Density-matrix bounds for NaPH₂ as the orbital space grows

The model geometry is Cs, with these bond lengths in Å: Na–P 2.65; each P–H 1.44. Angles: H1–P–H2 92°, H1–P–Na 90°. H(M) is the Coulomb Hamiltonian of 8 electrons in the 4 highest filled orbitals of restricted Hartree–Fock/def2-SVP and the first M − 4 of their MP2 natural virtual orbitals, with 10 inner orbitals (8 a′, 2 a″) kept full. This finite model is defined by its integrals in double precision, and its lower bounds say nothing about the continuum.

Orbitals (Cs labels; main atomic weights; outer means beyond the valence shells):
1 (a′): σ(P–H); P 3s 61%, H 1s 30%
2 (a″): σ(P–H); H 1s 55%, P 3p 44%
3 (a′): σ(Na–P, P–H); P 3p 62%, H 1s 18%
4 (a′): σ(Na–P); P 3p 85%, Na 3s 13%
5 (a″): σ*(P–H); P 3p 55%, H 1s 41%
6 (a′): σ*(Na–P, P–H); Na 3s 31%, P 3p 24%, non-valence 21%
7 (a′): σ*(Na–P, P–H); H 1s 24%, P 3p 22%, Na 3s 18%, non-valence 22%
8 (a′): outer
9 (a″), 10 (a′), 11 (a′): outer P d
12 (a″): outer

E(M) is its lowest singlet eigenvalue, in millihartree (mEh) from the Hartree–Fock determinant Φ, at −503.5802 hartree. How tight are the lower bounds at M = 5, 6, 7, 8, 9, 11 and 12, and does a bound for one space hold in the next?

Energy bounds are rounded outwards (lower ones down, upper ones up), and the tabulated MP2, CCSD and CCSD(T) energies towards E. The gaps and percentages that follow come from the printed numbers, and are rounded up where marked ≤.

⟨H⟩ is linear in the one- and two-electron density matrices (the moments), so its minimum under conditions that every state obeys is a lower bound, here certified in interval arithmetic. The minimizing moments are called the optimum. With annihilators a, occupations n = a†a and their total N, ⟨B†B⟩ ≥ 0 for any linear combination B of monomials aa (D), a†a† (Q) or a†a (G). For aaa (T1) or a†aa (T2), the three-electron terms cancel in ⟨B†B + BB†⟩ ≥ 0. The moments are spin-invariant, and obey the sum rules ⟨X(N − 8)⟩ = ⟨XS_z⟩ = 0 for X = 1 or a†a.

The MP2 occupations of orbitals 5 to 12 are 0.024, 0.023, 0.018, 0.012, 0.012, 0.0093, 0.0083, 0.0081. Full CI gives the trial states Ψ, which are numerically exact.
M | determinants | totally symmetric singlet functions | distinct moments | E ≤
5 | C(5,4)² = 25 | 9 | 106 | −11.5838
6 | C(6,4)² = 225 | 57 | 204 | −25.2394
7 | C(7,4)² = 1,225 | 260 | 365 | −41.5038
8 | C(8,4)² = 4,900 | 924 | 616 | −54.716
9 | C(9,4)² = 15,876 | 2,688 | 918 | −70.12
11 | C(11,4)² = 108,900 | 16,542 | 2,041 | −97.04
12 | C(12,4)² = 245,025 | 35,585 | 2,778 | −110.9

Lower bounds, each with its gap over the correlation energy −E(M) and its seconds (– was not run):
M | DQ | DQG | DQG+T1 | DQG+T1+T2
5 | −11.5839 (≤ 0.00087%, 0.03) | −11.5839 (≤ 0.00087%, 0.06) | −11.5839 (≤ 0.00087%, 0.09) | −11.5839 (≤ 0.00087%, 0.2)
6 | −47.2 (87%, 0.05) | −26.565 (5.3%, 0.1) | −25.893 (2.6%, 0.2) | −25.2482 (0.035%, 0.8)
7 | −135.2 (226%, 0.1) | −48.33 (16%, 0.3) | −43.89 (5.7%, 0.5) | −41.6046 (0.24%, 3.2)
8 | −229.1 (319%, 0.4) | −69.51 (27%, 0.5) | −60.01 (9.7%, 1.4) | −54.957 (0.44%, 9.0)
9 | −356 (408%, 0.7) | −92.7 (32%, 1.1) | −78.33 (12%, 3.3) | –
11 | −614 (533%, 5.1) | −130.0 (34%, 7.4) | −114.05 (18%, 16) | –
12 | −742 (569%, 10) | −146.1 (32%, 13) | – | –
At M = 5 there are only two holes, for which Q is exact.

At M = 6 (moments are uncertified), the DQG optimum violates T1, for example on orbitals 2 [σ(P–H)], 3 [σ(Na–P, P–H)], 4 [σ(Na–P)], 5 [σ*(P–H)] and 6 [σ*(Na–P, P–H)]. Take B₁ = a₄↑a₃↑a₂↓, B₂ = a₄↑a₃↓a₂↑, B₃ = a₆↓a₅↑a₄↑ and B₄ = a₆↑a₅↓a₄↑ (braces are anticommutators).
rounded mean of | Ψ | DQG
{B₁†, B₁} = n₂↓n₃↑n₄↑ + (1−n₂↓)(1−n₃↑)(1−n₄↑) = 1 − n₂↓ − n₃↑ − n₄↑ + n₂↓n₃↑ + n₂↓n₄↑ + n₃↑n₄↑ | 0.97766 | 0.97898
{B₂†, B₂} = n₂↑n₃↓n₄↑ + (1−n₂↑)(1−n₃↓)(1−n₄↑) | 0.97770 | 0.97829
{B₃†, B₃} = n₄↑n₅↑n₆↓ + (1−n₄↑)(1−n₅↑)(1−n₆↓) | 0.00256 | 0.00305
{B₄†, B₄} = n₄↑n₅↓n₆↑ + (1−n₄↑)(1−n₅↓)(1−n₆↑) | 0.00202 | 0.00244
{B₁†, B₂} = [n₄↑ + (1−n₄↑)]a†₂↓a†₃↑a₃↓a₂↑ = a†₂↓a†₃↑a₃↓a₂↑ | −0.00187 | −0.00190
{B₁†, B₃} = [n₄↑ + (1−n₄↑)]a†₂↓a†₃↑a₆↓a₅↑ = a†₂↓a†₃↑a₆↓a₅↑ | −0.02920 | −0.03339
{B₁†, B₄} = [n₄↑ + (1−n₄↑)]a†₂↓a†₃↑a₆↑a₅↓ = a†₂↓a†₃↑a₆↑a₅↓ | 0.03135 | 0.03308
{B₂†, B₃} = [n₄↑ + (1−n₄↑)]a†₂↑a†₃↓a₆↓a₅↑ = a†₂↑a†₃↓a₆↓a₅↑ | 0.03135 | 0.03308
{B₂†, B₄} = [n₄↑ + (1−n₄↑)]a†₂↑a†₃↓a₆↑a₅↓ = a†₂↑a†₃↓a₆↑a₅↓ | −0.02920 | −0.03339
{B₃†, B₄} = [n₄↑ + (1−n₄↑)]a†₅↑a†₆↓a₆↑a₅↓ = a†₅↑a†₆↓a₆↑a₅↓ | −0.00204 | −0.00128
For B = B₁ − B₂ + 11B₃ − 15B₄, the last column gives ⟨B†B + BB†⟩ = 0.97898 + 0.97829 + 121×0.00305 + 225×0.00244 + 2×0.00190 − 22×0.03339 − 30×0.03308 − 22×0.03308 − 30×0.03339 + 330×0.00128 = −0.15492, against 0.24796 in Ψ. Alone, this 4×4 block gains next to nothing.

At M = 6, the DQG optimum violates T2, for example on orbitals 2 [σ(P–H)], 3 [σ(Na–P, P–H)], 5 [σ*(P–H)] and 6 [σ*(Na–P, P–H)]. Take B₁ = a†₂↓a₅↑a₃↑, B₂ = a†₃↓a₅↑a₂↑ and B₃ = a†₃↓a₆↑a₃↑.
rounded mean of | Ψ | DQG
{B₁†, B₁} = (1−n₂↓)n₃↑n₅↑ + n₂↓(1−n₃↑)(1−n₅↑) = n₂↓ − n₂↓n₃↑ − n₂↓n₅↑ + n₃↑n₅↑ | 0.0051 | 0.0055
{B₂†, B₂} = n₂↑(1−n₃↓)n₅↑ + (1−n₂↑)n₃↓(1−n₅↑) | 0.0064 | 0.0052
{B₃†, B₃} = n₃↑(1−n₃↓)n₆↑ + (1−n₃↑)n₃↓(1−n₆↑) | 0.0021 | 0.0019
{B₁†, B₂} = −[n₅↑ + (1−n₅↑)]a†₃↑a†₃↓a₂↓a₂↑ = −a†₃↑a†₃↓a₂↓a₂↑ | −0.0053 | −0.0054
{B₁†, B₃} = −[n₃↑ + (1−n₃↑)]a†₃↓a†₅↑a₆↑a₂↓ = −a†₃↓a†₅↑a₆↑a₂↓ | −0.0028 | −0.0031
{B₂†, B₃} = [(1−n₃↓) + n₃↓]a†₂↑a†₅↑a₆↑a₃↑ = a†₂↑a†₅↑a₆↑a₃↑ | 0.0026 | 0.0018
For B = 3B₁ + 2B₂ + 2B₃, the last column gives ⟨B†B + BB†⟩ = 9×0.0055 + 4×0.0052 + 4×0.0019 − 12×0.0054 − 12×0.0031 + 8×0.0018 = −0.0097, against 0.0035 in Ψ. Alone, this 3×3 block gives E ≥ −26.519, closing 3.5% of the gap.

At M = 7, the DQG optimum violates T1, for example on orbitals 3 [σ(Na–P, P–H)], 4 [σ(Na–P)] and 6 [σ*(Na–P, P–H)]. Take B₁ = a₆↑a₄↓a₃↑ and B₂ = a₆↑a₄↑a₃↓.
rounded mean of | Ψ | DQG
{B₁†, B₁} = n₃↑n₄↓n₆↑ + (1−n₃↑)(1−n₄↓)(1−n₆↑) = 1 − n₃↑ − n₄↓ − n₆↑ + n₃↑n₄↓ + n₃↑n₆↑ + n₄↓n₆↑ | 0.0030 | 0.0007
{B₂†, B₂} = n₃↓n₄↑n₆↑ + (1−n₃↓)(1−n₄↑)(1−n₆↑) | 0.0029 | −0.0003
{B₁†, B₂} = [n₆↑ + (1−n₆↑)]a†₃↑a†₄↓a₄↑a₃↓ = a†₃↑a†₄↓a₄↑a₃↓ | 0.0002 | 0.0010
The last column's −0.0003 for B₂ is already impossible, and the cross term makes it worse. For B = B₁ − B₂, ⟨B†B + BB†⟩ = 0.0007 − 0.0003 − 2×0.0010 = −0.0016, against 0.0055 in Ψ. Alone, this 2×2 block gains next to nothing.

At M = 7, the DQG optimum violates T2, for example on orbitals 4 [σ(Na–P)], 5 [σ*(P–H)] and 6 [σ*(Na–P, P–H)]. Take B₁ = a†₅↑a₆↑a₄↑ and B₂ = a†₅↓a₆↑a₄↓.
rounded mean of | Ψ | DQG
{B₁†, B₁} = n₄↑(1−n₅↑)n₆↑ + (1−n₄↑)n₅↑(1−n₆↑) = n₅↑ − n₄↑n₅↑ + n₄↑n₆↑ − n₅↑n₆↑ | 0.0051 | 0.0009
{B₂†, B₂} = n₄↓(1−n₅↓)n₆↑ + (1−n₄↓)n₅↓(1−n₆↑) | 0.0042 | 0.0001
{B₁†, B₂} = −[n₆↑ + (1−n₆↑)]a†₄↑a†₅↓a₅↑a₄↓ = −a†₄↑a†₅↓a₅↑a₄↓ | −0.0003 | −0.0017
In the last column the cross term's size exceeds the Cauchy–Schwarz limit √(0.0009×0.0001) = 0.0003. For B = B₁ + B₂, ⟨B†B + BB†⟩ = 0.0009 + 0.0001 − 2×0.0017 = −0.0024, against 0.0087 in Ψ. Alone, this 2×2 block gains next to nothing.

The best bounds enclose the fall in E at each step. The last two columns name the first trial state that lies below the smaller space's lower bound.
step | at least | at most | undercuts DQG | undercuts DQ
5 → 6 | −11.5839 − (−25.2394) = 13.6555 | −11.5838 − (−25.2482) = 13.6644 | M = 6 | M = 6
6 → 7 | −25.2482 − (−41.5038) = 16.2556 | −25.2394 − (−41.6046) = 16.3652 | M = 7 | M = 8
7 → 8 | −41.6046 − (−54.716) = 13.1114 | −41.5038 − (−54.957) = 13.4532 | M = 8 | none here
8 → 9 | −54.957 − (−70.12) = 15.163 | −54.716 − (−78.33) = 23.614 | M = 9 | none here
9 → 11 | −78.33 − (−97.04) = 18.71 | −70.12 − (−114.05) = 43.93 | M = 11 | none here
11 → 12 | −114.05 − (−110.9) = −3.15, but 0 since the spaces are nested | −97.04 − (−146.1) = 49.06 | none here | none here
So a bound does not carry over: the best one for M = 5, 6, 7, 8 or 9 is provably false in the next space.

Floating-point approximations, and the side of E(M) on which the bounds put them:
M | MP2 | CCSD | CCSD(T)
5 | −8.1 above | −11.5838 undecided | −11.5838 undecided
6 | −17.5 above | −25.146 above | −25.207 above
7 | −29.7 above | −41.26 above | −41.419 above
8 | −40.7 above | −54.19 above | −54.540 above
9 | −54.6 above | −69.22 above | −69.84 above
11 | −78.9 above | −95.42 above | −96.64 above
12 | −91.6 above | −109.2 above | −110.6 above
With all 29 virtual orbitals, MP2 gives −135.4.